# Squares that vanish on the high-spin state: the two half-filled orbitals of VCl₄⁻ with its V–Cl5 bond stretched to 2.65 Å, taken as a triplet

VCl₄⁻, tetrahedral at the metal, with its V–Cl5 bond stretched from 2.27 to 2.65 Å. We keep 2 electrons in 2 localized ROHF/def2-SVP orbitals of the triplet, and freeze the other 90. Half filled in the mean field: 1 = d(V), 2 = d′(V).

H = Σ h_pq E_pq + ½ Σ (pq|rs) (E_pq E_rs − δ_qr E_ps), where E_pq = a†_p↑ a_q↑ + a†_p↓ a_q↓. It is defined by these rounded integrals, in millihartree, with h_pq = h_qp and (pq|rs) = (qp|rs) = (rs|pq). Any others are zero.
h11 = −1162, h22 = −1162
(11|11) = 775, (11|22) = 705, (22|22) = 775
(12|12) = 35

Proved bounds are rounded outwards. Means, estimates and other approximate numbers below are rounded one at a time, so a list of them can miss its exact total in the last digit, and one that shows as zero may just be small.

The determinant |↑↑⟩, with every spin up, is the only one with its spin, so it is an exact eigenstate. Its energy is E₀ = −1162 − 1162 + 705 − 35 = −1654. Is it the lowest state of 2 electrons, and by how much? The aim is to decide that by writing H − E₀ as a sum of squares |A|² = A†A with nothing left over.

Diagonalizing in floating point finds no lower state, so try to prove that there is none.

## Which squares can appear

The squares must add up to zero in this state, so each A must annihilate it. Write E12 for E_pq with p = 1 and q = 2, n1 = E11 and T12 = E12 + E21. The state has no singlet pair to remove and no room to add one, so P_pp = a_p↓ a_p↑ and P_pq = a_q↓ a_p↑ + a_p↓ a_q↑ annihilate it, and so do their adjoints. No electron can move either, so E_pq − δ_pq annihilates it too. Operators that remove a triplet pair don't, so the repulsion of triplet pairs has to be disposed of in some other way. Between the pairs pq and rs it is (pr|qs) − (ps|qr), with the lower triangle
12: 670

## Cancelling the triplet repulsion

Each electron has one partner, so for any symmetric matrix λ we may subtract λ(1) + λ(2) from the repulsion of every pair if we add λ to h. With one triplet pair, half its repulsion on the diagonal of λ cancels it:
λ11 = 335, λ22 = 335

What remains is H − E₀ = Σ M_xy P_x†P_y + f. Between the pairs pq and rs, M is half of (pr|qs) + (ps|qr) for the shifted repulsion:
P11: 105
P22: 35, 105
P12: 0, 0, 35
The one-electron part f vanishes in the high-spin state. With its highest level taken as zero, it is
f = 0

## The margin

Let N_s = Σ |P_pp|² + ½ Σ_{p<q} |P_pq|² count the singlet pairs. It equals (2 − S(S + 1))/2 for total spin S, and so does the same sum for the adjoints. Call the margin of a matrix the largest γ for which its quadratic form is still a sum of squares after subtracting γ N_s. It is the lowest eigenvalue between normalized pairs, which we round down and check exactly. M has the margin 70.

## Result

So it is proved that the multiplet with S = 1 is the only ground state of this Hamiltonian, as Hund's first rule would suggest, with the energy −1654 exactly, and that every other spin lies above it by at least the amount in the table. Only these orbitals take part, and they were optimized for one spin, so this doesn't settle the molecule's own spin.
The last column comes from diagonalizing in floating point, and isn't part of the proof.

| S | N_s | lower bound on its energy minus E₀ | computed |
| --- | --- | --- | --- |
| 0 | 1 | 70 | 70.0 |

# The same method for the two half-filled orbitals of VCl₄⁻ with its V–Cl5 bond stretched to 3.75 Å, taken as a triplet

VCl₄⁻, tetrahedral at the metal, with its V–Cl5 bond stretched from 2.27 to 3.75 Å. We keep 2 electrons in 2 localized ROHF/def2-SVP orbitals of the triplet, and freeze the other 90. Half filled in the mean field: 1 = d(V), 2 = d′(V).

H = Σ h_pq E_pq + ½ Σ (pq|rs) (E_pq E_rs − δ_qr E_ps), where E_pq = a†_p↑ a_q↑ + a†_p↓ a_q↓. It is defined by these rounded integrals, in millihartree, with h_pq = h_qp and (pq|rs) = (qp|rs) = (rs|pq). Any others are zero.
h11 = −1221, h22 = −1221
(11|11) = 775, (11|22) = 705, (22|22) = 775
(12|12) = 35

The determinant |↑↑⟩, with every spin up, is the only one with its spin, so it is an exact eigenstate. Its energy is E₀ = −1221 − 1221 + 705 − 35 = −1772. Is it the lowest state of 2 electrons, and by how much? The aim is to decide that by writing H − E₀ as a sum of squares |A|² = A†A with nothing left over.

Diagonalizing in floating point finds no lower state, so try to prove that there is none.

## Which squares can appear

The state has no singlet pair to remove and no room to add one, so P_pp = a_p↓ a_p↑ and P_pq = a_q↓ a_p↑ + a_p↓ a_q↑ annihilate it, and so do their adjoints. Operators that remove a triplet pair don't, so the repulsion of triplet pairs has to be disposed of in some other way. Between the pairs pq and rs it is (pr|qs) − (ps|qr), with the lower triangle
12: 670

## Cancelling the triplet repulsion

Each electron has one partner, so for any symmetric matrix λ we may subtract λ(1) + λ(2) from the repulsion of every pair if we add λ to h. With one triplet pair, half its repulsion on the diagonal of λ cancels it:
λ11 = 335, λ22 = 335

What remains is H − E₀ = Σ M_xy P_x†P_y + f. Between the pairs pq and rs, M is half of (pr|qs) + (ps|qr) for the shifted repulsion:
P11: 105
P22: 35, 105
P12: 0, 0, 35
The one-electron part f vanishes in the high-spin state. With its highest level taken as zero, it is
f = 0

## The margin

Let N_s = Σ |P_pp|² + ½ Σ_{p<q} |P_pq|² count the singlet pairs. It equals (2 − S(S + 1))/2 for total spin S, and so does the same sum for the adjoints. M has the margin 70.

## Result

So it is proved that the multiplet with S = 1 is the only ground state of this Hamiltonian, as Hund's first rule would suggest, with the energy −1772 exactly, and that every other spin lies above it by at least the amount in the table. Only these orbitals take part, and they were optimized for one spin, so this doesn't settle the molecule's own spin.
The last column comes from diagonalizing in floating point, and isn't part of the proof.

| S | N_s | lower bound on its energy minus E₀ | computed |
| --- | --- | --- | --- |
| 0 | 1 | 70 | 70.0 |

# The same method for the two half-filled orbitals of VCl₄⁻ with its V–Cl5 bond stretched to 5.50 Å, taken as a triplet

VCl₄⁻, tetrahedral at the metal, with its V–Cl5 bond stretched from 2.27 to 5.50 Å. We keep 2 electrons in 2 localized ROHF/def2-SVP orbitals of the triplet, and freeze the other 90. Half filled in the mean field: 1 = d(V), 2 = d′(V).

H = Σ h_pq E_pq + ½ Σ (pq|rs) (E_pq E_rs − δ_qr E_ps), where E_pq = a†_p↑ a_q↑ + a†_p↓ a_q↓. It is defined by these rounded integrals, in millihartree, with h_pq = h_qp and (pq|rs) = (qp|rs) = (rs|pq). Any others are zero.
h11 = −1264, h22 = −1264
(11|11) = 770, (11|22) = 702, (22|22) = 770
(12|12) = 34

The determinant |↑↑⟩, with every spin up, is the only one with its spin, so it is an exact eigenstate. Its energy is E₀ = −1264 − 1264 + 702 − 34 = −1860. Is it the lowest state of 2 electrons, and by how much? The aim is to decide that by writing H − E₀ as a sum of squares |A|² = A†A with nothing left over.

Diagonalizing in floating point finds no lower state, so try to prove that there is none.

## Which squares can appear

The state has no singlet pair to remove and no room to add one, so P_pp = a_p↓ a_p↑ and P_pq = a_q↓ a_p↑ + a_p↓ a_q↑ annihilate it, and so do their adjoints. Operators that remove a triplet pair don't, so the repulsion of triplet pairs has to be disposed of in some other way. Between the pairs pq and rs it is (pr|qs) − (ps|qr), with the lower triangle
12: 668

## Cancelling the triplet repulsion

Each electron has one partner, so for any symmetric matrix λ we may subtract λ(1) + λ(2) from the repulsion of every pair if we add λ to h. With one triplet pair, half its repulsion on the diagonal of λ cancels it:
λ11 = 334, λ22 = 334

What remains is H − E₀ = Σ M_xy P_x†P_y + f. Between the pairs pq and rs, M is half of (pr|qs) + (ps|qr) for the shifted repulsion:
P11: 102
P22: 34, 102
P12: 0, 0, 34
The one-electron part f vanishes in the high-spin state. With its highest level taken as zero, it is
f = 0

## The margin

Let N_s = Σ |P_pp|² + ½ Σ_{p<q} |P_pq|² count the singlet pairs. It equals (2 − S(S + 1))/2 for total spin S, and so does the same sum for the adjoints. M has the margin 68.

## Result

So it is proved that the multiplet with S = 1 is the only ground state of this Hamiltonian, as Hund's first rule would suggest, with the energy −1860 exactly, and that every other spin lies above it by at least the amount in the table. Only these orbitals take part, and they were optimized for one spin, so this doesn't settle the molecule's own spin.
The last column comes from diagonalizing in floating point, and isn't part of the proof.

| S | N_s | lower bound on its energy minus E₀ | computed |
| --- | --- | --- | --- |
| 0 | 1 | 68 | 68.0 |

# The same method for the three half-filled orbitals of CoSH⁻, taken as a quartet

CoSH⁻. Bond lengths in Å: S–H 1.34. We keep 3 electrons in 3 localized ROHF/def2-SVP orbitals of the quartet, and freeze the other 42. Half filled in the mean field: 1 = s(Co), 2 = d(Co), 3 = d′(Co).

H = Σ h_pq E_pq + ½ Σ (pq|rs) (E_pq E_rs − δ_qr E_ps), where E_pq = a†_p↑ a_q↑ + a†_p↓ a_q↓. It is defined by these rounded integrals, in millihartree, with h_pq = h_qp and (pq|rs) = (qp|rs) = (rs|pq). Any others are zero.
h11 = −578, h22 = −1298, h33 = −1250, h12 = 17, h13 = −136, h23 = −5
(11|11) = 226, (11|22) = 293, (11|33) = 294, (22|22) = 923, (22|33) = 813, (33|33) = 860
(12|12) = 4, (13|13) = 20, (23|23) = 38
(11|12) = −1, (11|13) = 9, (22|12) = −13, (22|13) = 89, (22|23) = 5, (33|12) = −10, (33|13) = 91, (33|23) = 4
(12|13) = −2, (12|23) = 7, (13|23) = 1

The determinant |↑↑↑⟩, with every spin up, is the only one with its spin, so it is an exact eigenstate. Its energy is E₀ = −578 − 1298 − 1250 + 293 + 294 + 813 − 4 − 20 − 38 = −1788. Is it the lowest state of 3 electrons, and by how much? The aim is to decide that by writing H − E₀ as a sum of squares |A|² = A†A with nothing left over.

Diagonalizing in floating point finds no lower state, so try to prove that there is none.

## Which squares can appear

The state has no singlet pair to remove and no room to add one, so P_pp = a_p↓ a_p↑ and P_pq = a_q↓ a_p↑ + a_p↓ a_q↑ annihilate it, and so do their adjoints. Operators that remove a triplet pair don't, so the repulsion of triplet pairs has to be disposed of in some other way. Between the pairs pq and rs it is (pr|qs) − (ps|qr), with the lower triangle
12: 289
13: 2, 274
23: −82, −11, 775

## Cancelling the triplet repulsion

Each electron has two partners, so for any symmetric matrix λ we may subtract λ(1) + λ(2) from the repulsion of every pair if we add 2 λ to h. With three orbitals, λ has just as many elements as the triplet matrix, and cancels it exactly. The diagonal needs λ_pp + λ_qq = (pp|qq) − (pq|pq), and the rest λ_pq = (pq|rr) − (pr|rq), where r is the third orbital:
λ11 = −106, λ22 = 395, λ33 = 380, λ12 = −11, λ13 = 82, λ23 = 2

What remains is H − E₀ = Σ M_xy P_x†P_y + f. Between the pairs pq and rs, M is half of (pr|qs) + (ps|qr) for the shifted repulsion:
P11: 438
P22: 4, 133
P33: 20, 38, 100
P12: 10, −2, 1, 4
P13: −73, 7, 9, −2, 20
P23: −2, 3, 2, 7, 1, 38
The one-electron part f vanishes in the high-spin state. With its highest level taken as zero, it is
f = 318 − 300 n1 − 18 n2 − 5 T12 + 28 T13 − T23

## Paying for the one-electron part

Let N_s = Σ |P_pp|² + ½ Σ_{p<q} |P_pq|² count the singlet pairs. It equals (3.75 − S(S + 1))/2 for total spin S, and so does the same sum for the adjoints. M has the margin 4.5, but f favours pairing the electrons in its lowest eigenvectors, and has to be paid for first.

The squares of the adjoints supply one-electron terms. For different p, q and r,
P_pp P_pp† − P_pp† P_pp = 1 − n_p
P_pq P_pq† − P_pq† P_pq = 2 − n_p − n_q
P_pq P_pp† − P_pp† P_pq = −E_pq
P_rq P_rp† − P_rp† P_rq = −E_pq
So look for a symmetric Q with Σ Q_xy (P_y P_x† − P_x† P_y) = f, up to a multiple of the fixed number of electrons. Then what remains is Σ Q_xy P_y P_x† + Σ (M − Q)_xy P_x†P_y. The simplest solution pays for each level with its own P_pp, and for each hop with the P_pp of the lower of its two orbitals:
Q(P11, P11) = 300, Q(P22, P22) = 18, Q(P11, P12) = 5, Q(P11, P13) = −28, Q(P22, P23) = 1
Q has the margin −5.3 and M − Q has 3.9, so H − E₀ ≥ −1.4 N_s.

There are more unknowns than equations, so the other pairs can share the load. A numerical search for the largest total margin reaches about 2.9 (computed, not proved), and its rounded Q is
Q(P11, P11) = 313, Q(P22, P22) = 20, Q(P33, P33) = 1, Q(P12, P12) = 2, Q(P13, P13) = 3, Q(P23, P23) = 14, Q(P11, P22) = 12, Q(P11, P33) = 15, Q(P11, P12) = 6, Q(P11, P13) = −32, Q(P11, P23) = 2, Q(P22, P33) = 2, Q(P22, P12) = −1, Q(P22, P13) = −1, Q(P22, P23) = −1, Q(P33, P12) = 1, Q(P33, P13) = −1, Q(P33, P23) = 2, Q(P12, P23) = 5
Q has the margin −1.5 and M − Q has 2.3, so H − E₀ ≥ 0.8 N_s.

## Result

So it is proved that the multiplet with S = 3/2 is the only ground state of this Hamiltonian, as Hund's first rule would suggest, with the energy −1788 exactly, and that every other spin lies above it by at least the amount in the table. Only these orbitals take part, and they were optimized for one spin, so this doesn't settle the molecule's own spin.
The last column comes from diagonalizing in floating point, and isn't part of the proof.

| S | N_s | lower bound on its energy minus E₀ | computed |
| --- | --- | --- | --- |
| 1/2 | 1.5 | 1.2 | 4.4 |

# The same method for the three half-filled orbitals of CoSH⁻ with its Co–S bond stretched to 2.55 Å, taken as a quartet

CoSH⁻, with its Co–S bond stretched from 2.23 to 2.55 Å. Bond lengths in Å: S–H 1.34. We keep 3 electrons in 3 localized ROHF/def2-SVP orbitals of the quartet, and freeze the other 42. Half filled in the mean field: 1 = s(Co), 2 = d(Co), 3 = d′(Co).

H = Σ h_pq E_pq + ½ Σ (pq|rs) (E_pq E_rs − δ_qr E_ps), where E_pq = a†_p↑ a_q↑ + a†_p↓ a_q↓. It is defined by these rounded integrals, in millihartree, with h_pq = h_qp and (pq|rs) = (qp|rs) = (rs|pq). Any others are zero.
h11 = −591, h22 = −1318, h33 = −1289, h12 = 5, h13 = −99, h23 = −1
(11|11) = 229, (11|22) = 293, (11|33) = 294, (22|22) = 924, (22|33) = 827, (33|33) = 891
(12|12) = 4, (13|13) = 13, (23|23) = 39
(11|13) = 5, (22|12) = −4, (22|13) = 66, (22|23) = 1, (33|12) = −3, (33|13) = 68, (33|23) = 1
(12|23) = 6

The determinant |↑↑↑⟩, with every spin up, is the only one with its spin, so it is an exact eigenstate. Its energy is E₀ = −591 − 1318 − 1289 + 293 + 294 + 827 − 4 − 13 − 39 = −1840. Is it the lowest state of 3 electrons, and by how much? The aim is to decide that by writing H − E₀ as a sum of squares |A|² = A†A with nothing left over.

Diagonalizing in floating point finds no lower state, so try to prove that there is none.

## Which squares can appear

The state has no singlet pair to remove and no room to add one, so P_pp = a_p↓ a_p↑ and P_pq = a_q↓ a_p↑ + a_p↓ a_q↑ annihilate it, and so do their adjoints. Operators that remove a triplet pair don't, so the repulsion of triplet pairs has to be disposed of in some other way. Between the pairs pq and rs it is (pr|qs) − (ps|qr), with the lower triangle
12: 289
13: 0, 281
23: −60, −3, 788

## Cancelling the triplet repulsion

Each electron has two partners, so for any symmetric matrix λ we may subtract λ(1) + λ(2) from the repulsion of every pair if we add 2 λ to h. The diagonal needs λ_pp + λ_qq = (pp|qq) − (pq|pq), and the rest λ_pq = (pq|rr) − (pr|rq), where r is the third orbital:
λ11 = −109, λ22 = 398, λ33 = 390, λ12 = −3, λ13 = 60

What remains is H − E₀ = Σ M_xy P_x†P_y + f. Between the pairs pq and rs, M is half of (pr|qs) + (ps|qr) for the shifted repulsion:
P11: 447
P22: 4, 128
P33: 13, 39, 111
P12: 3, −1, 0, 4
P13: −55, 6, 8, 0, 13
P23: 0, 1, 1, 6, 0, 39
The one-electron part f vanishes in the high-spin state. With its highest level taken as zero, it is
f = 313 − 300 n1 − 13 n2 − T12 + 21 T13 − T23

## Paying for the one-electron part

Let N_s = Σ |P_pp|² + ½ Σ_{p<q} |P_pq|² count the singlet pairs. It equals (3.75 − S(S + 1))/2 for total spin S, and so does the same sum for the adjoints. M has the margin 5.7, but f favours pairing the electrons in its lowest eigenvectors, and has to be paid for first.

The simplest solution pays for each level with its own P_pp, and for each hop with the P_pp of the lower of its two orbitals:
Q(P11, P11) = 300, Q(P22, P22) = 13, Q(P11, P12) = 1, Q(P11, P13) = −21, Q(P22, P23) = 1
Q has the margin −3 and M − Q has 5.2, so H − E₀ ≥ 2.2 N_s.

A numerical search for the largest total margin reaches about 5.2 (computed, not proved), and its rounded Q is
Q(P11, P11) = 313, Q(P22, P22) = 23, Q(P33, P33) = 8, Q(P12, P12) = 1, Q(P13, P13) = 3, Q(P23, P23) = 6, Q(P11, P22) = 15, Q(P11, P33) = 4, Q(P11, P12) = 1, Q(P11, P13) = −25, Q(P11, P23) = −10, Q(P22, P33) = −4, Q(P22, P12) = −3, Q(P22, P13) = −3, Q(P22, P23) = −6, Q(P33, P12) = 2, Q(P33, P13) = 2, Q(P33, P23) = 6, Q(P12, P13) = 1, Q(P12, P23) = 2, Q(P13, P23) = 3
Q has the margin −0.3 and M − Q has 3.9, so H − E₀ ≥ 3.6 N_s.

## Result

So it is proved that the multiplet with S = 3/2 is the only ground state of this Hamiltonian, as Hund's first rule would suggest, with the energy −1840 exactly, and that every other spin lies above it by at least the amount in the table. Only these orbitals take part, and they were optimized for one spin, so this doesn't settle the molecule's own spin.
The last column comes from diagonalizing in floating point, and isn't part of the proof.

| S | N_s | lower bound on its energy minus E₀ | computed |
| --- | --- | --- | --- |
| 1/2 | 1.5 | 5.4 | 8.3 |

# The same method for the three half-filled orbitals of CoSH⁻ with its Co–S bond stretched to 4.15 Å, taken as a quartet

CoSH⁻, with its Co–S bond stretched from 2.23 to 4.15 Å. Bond lengths in Å: S–H 1.34. We keep 3 electrons in 3 localized ROHF/def2-SVP orbitals of the quartet, and freeze the other 42. Half filled in the mean field: 1 = s(Co), 2 = d(Co), 3 = d′(Co).

H = Σ h_pq E_pq + ½ Σ (pq|rs) (E_pq E_rs − δ_qr E_ps), where E_pq = a†_p↑ a_q↑ + a†_p↓ a_q↓. It is defined by these rounded integrals, in millihartree, with h_pq = h_qp and (pq|rs) = (qp|rs) = (rs|pq). Any others are zero.
h11 = −718, h22 = −1428, h33 = −1426, h13 = −16
(11|11) = 247, (11|22) = 324, (11|33) = 324, (22|22) = 924, (22|33) = 843, (33|33) = 924
(12|12) = 6, (13|13) = 6, (23|23) = 40
(11|13) = 1, (22|13) = 12, (33|13) = 10
(12|23) = 2

The determinant |↑↑↑⟩, with every spin up, is the only one with its spin, so it is an exact eigenstate. Its energy is E₀ = −718 − 1428 − 1426 + 324 + 324 + 843 − 6 − 6 − 40 = −2133. Is it the lowest state of 3 electrons, and by how much? The aim is to decide that by writing H − E₀ as a sum of squares |A|² = A†A with nothing left over.

Diagonalizing in floating point finds no lower state, so try to prove that there is none.

## Which squares can appear

The state has no singlet pair to remove and no room to add one, so P_pp = a_p↓ a_p↑ and P_pq = a_q↓ a_p↑ + a_p↓ a_q↑ annihilate it, and so do their adjoints. Operators that remove a triplet pair don't, so the repulsion of triplet pairs has to be disposed of in some other way. Between the pairs pq and rs it is (pr|qs) − (ps|qr), with the lower triangle
12: 318
13: 0, 318
23: −10, 0, 803

## Cancelling the triplet repulsion

Each electron has two partners, so for any symmetric matrix λ we may subtract λ(1) + λ(2) from the repulsion of every pair if we add 2 λ to h. The diagonal needs λ_pp + λ_qq = (pp|qq) − (pq|pq), and the rest λ_pq = (pq|rr) − (pr|rq), where r is the third orbital:
λ11 = −83.5, λ22 = 401.5, λ33 = 401.5, λ13 = 10

What remains is H − E₀ = Σ M_xy P_x†P_y + f. Between the pairs pq and rs, M is half of (pr|qs) + (ps|qr) for the shifted repulsion:
P11: 414
P22: 6, 121
P33: 6, 40, 121
P12: 0, 0, 0, 6
P13: −9, 2, 0, 0, 6
P23: 0, 0, 0, 2, 0, 40
The one-electron part f vanishes in the high-spin state. With its highest level taken as zero, it is
f = 264 − 262 n1 − 2 n2 + 4 T13

## Paying for the one-electron part

Let N_s = Σ |P_pp|² + ½ Σ_{p<q} |P_pq|² count the singlet pairs. It equals (3.75 − S(S + 1))/2 for total spin S, and so does the same sum for the adjoints. M has the margin 11.5, but f favours pairing the electrons in its lowest eigenvectors, and has to be paid for first.

The simplest solution pays for each level with its own P_pp, and for each hop with the P_pp of the lower of its two orbitals:
Q(P11, P11) = 262, Q(P22, P22) = 2, Q(P11, P13) = −4
Q has the margin −0.2 and M − Q has 11.5, so H − E₀ ≥ 11.3 N_s.

A numerical search for the largest total margin reaches about 11.5 (computed, not proved), and its rounded Q gains nothing over the simplest solution, so we keep the simplest one.

## Result

So it is proved that the multiplet with S = 3/2 is the only ground state of this Hamiltonian, as Hund's first rule would suggest, with the energy −2133 exactly, and that every other spin lies above it by at least the amount in the table. Only these orbitals take part, and they were optimized for one spin, so this doesn't settle the molecule's own spin.
The last column comes from diagonalizing in floating point, and isn't part of the proof.

| S | N_s | lower bound on its energy minus E₀ | computed |
| --- | --- | --- | --- |
| 1/2 | 1.5 | 16.95 | 17.6 |